Two-electron density-matrix bounds for HAlCl, (9e, 8o)

The model geometry is Cs, with these bond lengths in Å: Al–Cl 2.12; Al–H 1.61. Angle: H–Al–Cl 116°. H is the Coulomb Hamiltonian of 9 electrons in the 8 natural orbitals of a ²A′ CASSCF/def2-TZVP solution, with 11 inner orbitals (9 a′, 2 a″) kept full. This finite model is defined by its integrals in double precision, and its lower bounds say nothing about the continuum.

Orbitals (Cs labels; main atomic weights; outer means beyond the valence shells):
1 (a′): Cl 3p
2 (a″): Cl 3pπ
3 (a′): σ(Al–Cl, Al–H); Cl 3p 45%, Al 3s 26%
4 (a′): σ(Al–H); Cl 3p 36%, H 1s 35%
5 (a′): on Al; Al 3p 50%, Al 3s 38%
6 (a′): σ*(Al–H); Al 3p 31%, H 1s 31%, non-valence 17%
7 (a″), 8 (a′): outer Cl d

The determinant Φ with occupations |22221000⟩ and unpaired spins up lies at −702.0519 hartree. E is H's lowest doublet eigenvalue, in millihartree (mEh) from there, and −E will be called the correlation energy. How closely does each positivity condition bound E, and what does it forbid?

Energy bounds are rounded outwards (lower ones down, upper ones up). The gaps and percentages that follow come from the printed numbers, and are rounded down where marked ≥.

⟨H⟩ is linear in the one- and two-electron density matrices (the moments), so its minimum under conditions that every state obeys is a lower bound, here certified in interval arithmetic. The minimizing moments are called the optimum. With annihilators a, occupations n = a†a and their total N, ⟨B†B⟩ ≥ 0 for any linear combination B of monomials aa (D), a†a† (Q) or a†a (G). For aaa (T1) or a†aa (T2), the three-electron terms cancel in ⟨B†B + BB†⟩ ≥ 0. With S_z = S = 1/2, the sum rules are ⟨X(N↑ − 5)⟩ = ⟨X(N↓ − 4)⟩ = ⟨XS₊⟩ = 0 for X = 1 or a†a. They fix 10 ↑↑, 20 ↑↓ and 6 ↓↓ electron pairs, and 3, 12 and 6 hole pairs. The 1,596 distinct moments fill blocks of these sizes.
operators | A′ | A″
D, Q, ΔS_z = 0 | 40 | 24
D, Q, ΔS_z = ±1 | 16 | 12
G, ΔS_z = 0 | 80 | 48
G, ΔS_z = ±1 | 40 | 24
T1, ΔS_z = ±1/2 | 120 | 104
T1, ΔS_z = ±3/2 | 26 | 30
T2, ΔS_z = ±1/2 | 408 | 328
T2, ΔS_z = ±3/2 | 120 | 104

H couples Φ by V = 103 mEh to a function with occupations |21121011⟩ that lies Δ = 1612 above it, so those two alone reach about Δ/2 − √(V² + Δ²/4) = −6.6. Full CI (1,204 ²A′ functions) gives a state Ψ with the leading weights |22221000⟩ 0.966, |21121011⟩ 0.0032, |20221020⟩ 0.0030, |22111101⟩ 0.0029, |22201200⟩ 0.0029, |21211011⟩ 0.0028 and occupations 1.999, 1.982, 1.980, 1.975, 1.002, 0.024, 0.020, 0.019. Ψ proves E ≤ −48.9589 and is numerically exact, so a lower bound's gap to that is its own slack. Among cheaper upper bounds, CISD (148 functions) gives −47.79, CISDT (504 functions) gives −47.95 and CISDTQ (936 functions) gives −48.9503, with excitations counted by orbital occupations.

In the ladder, Pauli caps each spin orbital at one electron. An eigenvalue is the least value of a condition's mean square over B with coefficients of norm 1, and the last column has those below −10⁻⁵ of the next two conditions, at each optimum.
conditions | E ≥ | gap | gap over −E | seconds | eigenvalues
D | −4318 | 4269.0411 | 8720% | 1.5 | Q −3.5, G −16
D+Pauli | −2913 | 2864.0411 | 5850% | 1.3 | Q −1.0, G −6.5
DQ | −179.0 | 130.0411 | 266% | 1.5 | G −0.57, T1 −0.12
DG | −54.83 | 5.8711 | 12% | 2.2 | Q −0.017, T1 −0.016
DQG | −51.30 | 2.3411 | 4.8% | 2.4 | T1 −0.0026, T2 −0.0045
DQG+T1 | −49.719 | 0.7601 | 1.6% | 3.7 | T2 −0.0010
DQG+T2 | −49.0078 | 0.0489 | 0.10% | 28 | –
DQG+T1+T2 | −49.0068 | 0.0479 | 0.098% | 33 | –

D alone lets orbital 4 [σ(Al–H)] hold 4.24 electrons, and Pauli closes 33% of the D gap.

The D+Pauli optimum violates Q, for example on orbital 5 [on Al]. For B = a†₅↑a†₅↓, B†B = (1−n₅↑)(1−n₅↓) = 1 − n₅↑ − n₅↓ + n₅↑n₅↓ has the mean 0.001 in Ψ, but −0.781 in that optimum. In all, Q closes 95% of the D+Pauli gap. Imposing this inequality alone gives E ≥ −2811, or 3.7% of the gain from Q.

The DQ optimum violates G, for example on orbitals 7, 8 [outer Cl d]. Take B₁ = a†₈↑a₇↑ and B₂ = a†₇↓a₈↓.
rounded mean of | Ψ | DQ
B₁†B₁ = n₇↑(1−n₈↑) = n₇↑ − n₇↑n₈↑ | 0.008 | 0.000
B₂†B₂ = (1−n₇↓)n₈↓ = n₈↓ − n₇↓n₈↓ | 0.007 | −0.013
B₁†B₂ = a†₇↑a₈↑a†₇↓a₈↓ = a†₇↑a†₇↓a₈↓a₈↑ | 0.004 | 0.053
The last column's −0.013 for B₂ is already impossible, and the cross term makes it worse. For B = B₁ − B₂, ⟨B†B⟩ = 0.000 − 0.013 − 2×0.053 = −0.119, against 0.007 in Ψ. In all, G closes 98% of the DQ gap. Imposing this 2×2 block alone gives E ≥ −174.4, or 3.6% of the gain from G. All of G on these 2 orbitals gives E ≥ −171.1, or 6.2% of that gain.

The DG optimum violates Q, for example on orbitals 2 [Cl 3pπ] and 7 [outer Cl d]. Take B₁ = a†₇↑a†₇↓ and B₂ = a†₂↑a†₂↓.
rounded mean of | Ψ | DG
B₁†B₁ = (1−n₇↑)(1−n₇↓) = 1 − n₇↑ − n₇↓ + n₇↑n₇↓ | 0.9856 | 0.9857
B₂†B₂ = (1−n₂↑)(1−n₂↓) = 1 − n₂↑ − n₂↓ + n₂↑n₂↓ | 0.0047 | 0.0015
B₁†B₂ = a₇↓a₇↑a†₂↑a†₂↓ = a†₂↑a†₂↓a₇↓a₇↑ | −0.0554 | −0.0683
In the last column the cross term's size exceeds the Cauchy–Schwarz limit √(0.9857×0.0015) = 0.0385. For B = B₁ + 10B₂, ⟨B†B⟩ = 0.9857 + 100×0.0015 − 20×0.0683 = −0.2303, against 0.3476 in Ψ. In all, Q closes 60% of the DG gap. Imposing this 2×2 block alone gives E ≥ −54.77, or 1.7% of the gain from Q. All of Q on these 2 orbitals gives E ≥ −54.77, or 1.7% of that gain.

The DQG optimum violates T1, for example on orbitals 2 [Cl 3pπ], 3 [σ(Al–Cl, Al–H)], 4 [σ(Al–H)], 6 [σ*(Al–H)] and 7, 8 [outer Cl d]. Take B₁ = a₆↑a₄↓a₂↓, B₂ = a₈↑a₃↓a₂↓ and B₃ = a₇↓a₂↓a₂↑ (braces are anticommutators).
rounded mean of | Ψ | DQG
{B₁†, B₁} = n₂↓n₄↓n₆↑ + (1−n₂↓)(1−n₄↓)(1−n₆↑) = 1 − n₂↓ − n₄↓ − n₆↑ + n₂↓n₄↓ + n₂↓n₆↑ + n₄↓n₆↑ | 0.0066 | 0.0070
{B₂†, B₂} = n₂↓n₃↓n₈↑ + (1−n₂↓)(1−n₃↓)(1−n₈↑) | 0.0066 | 0.0066
{B₃†, B₃} = n₂↑n₂↓n₇↓ + (1−n₂↑)(1−n₂↓)(1−n₇↓) | 0.0041 | 0.0025
{B₁†, B₂} = [n₂↓ + (1−n₂↓)]a†₄↓a†₆↑a₈↑a₃↓ = a†₄↓a†₆↑a₈↑a₃↓ | 0.0030 | 0.0026
{B₁†, B₃} = −[n₂↓ + (1−n₂↓)]a†₄↓a†₆↑a₇↓a₂↑ = −a†₄↓a†₆↑a₇↓a₂↑ | 0.0014 | 0.0019
{B₂†, B₃} = −[n₂↓ + (1−n₂↓)]a†₃↓a†₈↑a₇↓a₂↑ = −a†₃↓a†₈↑a₇↓a₂↑ | −0.0030 | −0.0037
For B = B₁ − B₂ − 2B₃, the last column gives ⟨B†B + BB†⟩ = 0.0070 + 0.0066 + 4×0.0025 − 2×0.0026 − 4×0.0019 − 4×0.0037 = −0.0040, against 0.0060 in Ψ. In all, T1 closes 68% of the DQG gap. Imposing this 3×3 block alone gains next to nothing. All of T1 on these 6 orbitals gives E ≥ −50.778, or 33% of the gain from T1.

The DQG optimum violates T2, for example on orbitals 2 [Cl 3pπ], 3 [σ(Al–Cl, Al–H)], 4 [σ(Al–H)] and 7, 8 [outer Cl d]. Take B₁ = a†₇↑a₇↓a₃↓, B₂ = a†₇↑a₇↓a₄↓ and B₃ = a†₈↑a₇↓a₂↓.
rounded mean of | Ψ | DQG
{B₁†, B₁} = n₃↓(1−n₇↑)n₇↓ + (1−n₃↓)n₇↑(1−n₇↓) = n₇↑ − n₃↓n₇↑ + n₃↓n₇↓ − n₇↑n₇↓ | 0.0033 | 0.0038
{B₂†, B₂} = n₄↓(1−n₇↑)n₇↓ + (1−n₄↓)n₇↑(1−n₇↓) | 0.0035 | 0.0023
{B₃†, B₃} = n₂↓n₇↓(1−n₈↑) + (1−n₂↓)(1−n₇↓)n₈↑ | 0.0038 | 0.0016
{B₁†, B₂} = [(1−n₇↑)n₇↓ − n₇↑(1−n₇↓)]a†₃↓a₄↓ = −(n₇↑ − n₇↓)a†₃↓a₄↓ | 0.0009 | 0.0013
{B₁†, B₃} = −[n₇↓ + (1−n₇↓)]a†₃↓a†₈↑a₇↑a₂↓ = −a†₃↓a†₈↑a₇↑a₂↓ | 0.0020 | 0.0028
{B₂†, B₃} = −[n₇↓ + (1−n₇↓)]a†₄↓a†₈↑a₇↑a₂↓ = −a†₄↓a†₈↑a₇↑a₂↓ | −0.0017 | −0.0016
For B = B₁ − B₂ − B₃, the last column gives ⟨B†B + BB†⟩ = 0.0038 + 0.0023 + 0.0016 − 2×0.0013 − 2×0.0028 − 2×0.0016 = −0.0037, against 0.0014 in Ψ. In all, T2 closes 98% of the DQG gap. Imposing this 3×3 block alone gives E ≥ −51.27, or 1.3% of the gain from T2. All of T2 on these 5 orbitals gives E ≥ −50.99, or 14% of that gain.

T2 closes 94% of the DQG+T1 gap. Its eigenvalue −0.0010 at that optimum belongs to B = 0.34 a†₄↓a₆↓a₃↓ + 0.22 n₁↑a₆↓ + 0.22 n₆↑a₆↓ + 0.21 a†₃↓a₆↓a₄↓ + 0.20 a†₄↓a₅↓a₃↓ + …

The optima's moments, here and above, are uncertified. In this selection, n with no arrow counts both spins, and S is an orbital's spin.
rounded mean of | Ψ | DQG+T1+T2 | DQG+T1 | DQG | DQ
n₁ | 1.999 | 1.999 | 1.998 | 1.997 | 1.904
n₂ | 1.982 | 1.982 | 1.981 | 1.980 | 1.901
n₃ | 1.980 | 1.980 | 1.980 | 1.979 | 1.918
n₄ | 1.975 | 1.975 | 1.974 | 1.974 | 1.903
n₅ | 1.002 | 1.002 | 1.002 | 1.004 | 1.074
n₆ | 0.024 | 0.024 | 0.024 | 0.025 | 0.100
n₇ | 0.020 | 0.020 | 0.021 | 0.022 | 0.105
n₈ | 0.019 | 0.019 | 0.019 | 0.020 | 0.094
a†₇↑a†₇↓a₂↓a₂↑ | −0.055 | −0.056 | −0.055 | −0.051 | −0.208
a†₆↑a†₆↓a₄↓a₄↑ | −0.053 | −0.053 | −0.052 | −0.052 | −0.054
a†₆↑a†₆↓a₃↓a₃↑ | −0.036 | −0.036 | −0.039 | −0.044 | −0.108
S₂·S₇ | −0.006 | −0.006 | −0.006 | −0.006 | 0.002
S₃·S₄ | −0.005 | −0.005 | −0.005 | −0.004 | −0.013

So −49.0068 ≤ E ≤ −48.9589. CISD provably holds at least 47.79/51.30 ≥ 93.1% of the correlation energy by DQG, and 47.79/49.0068 ≥ 97.5% by DQG+T1+T2.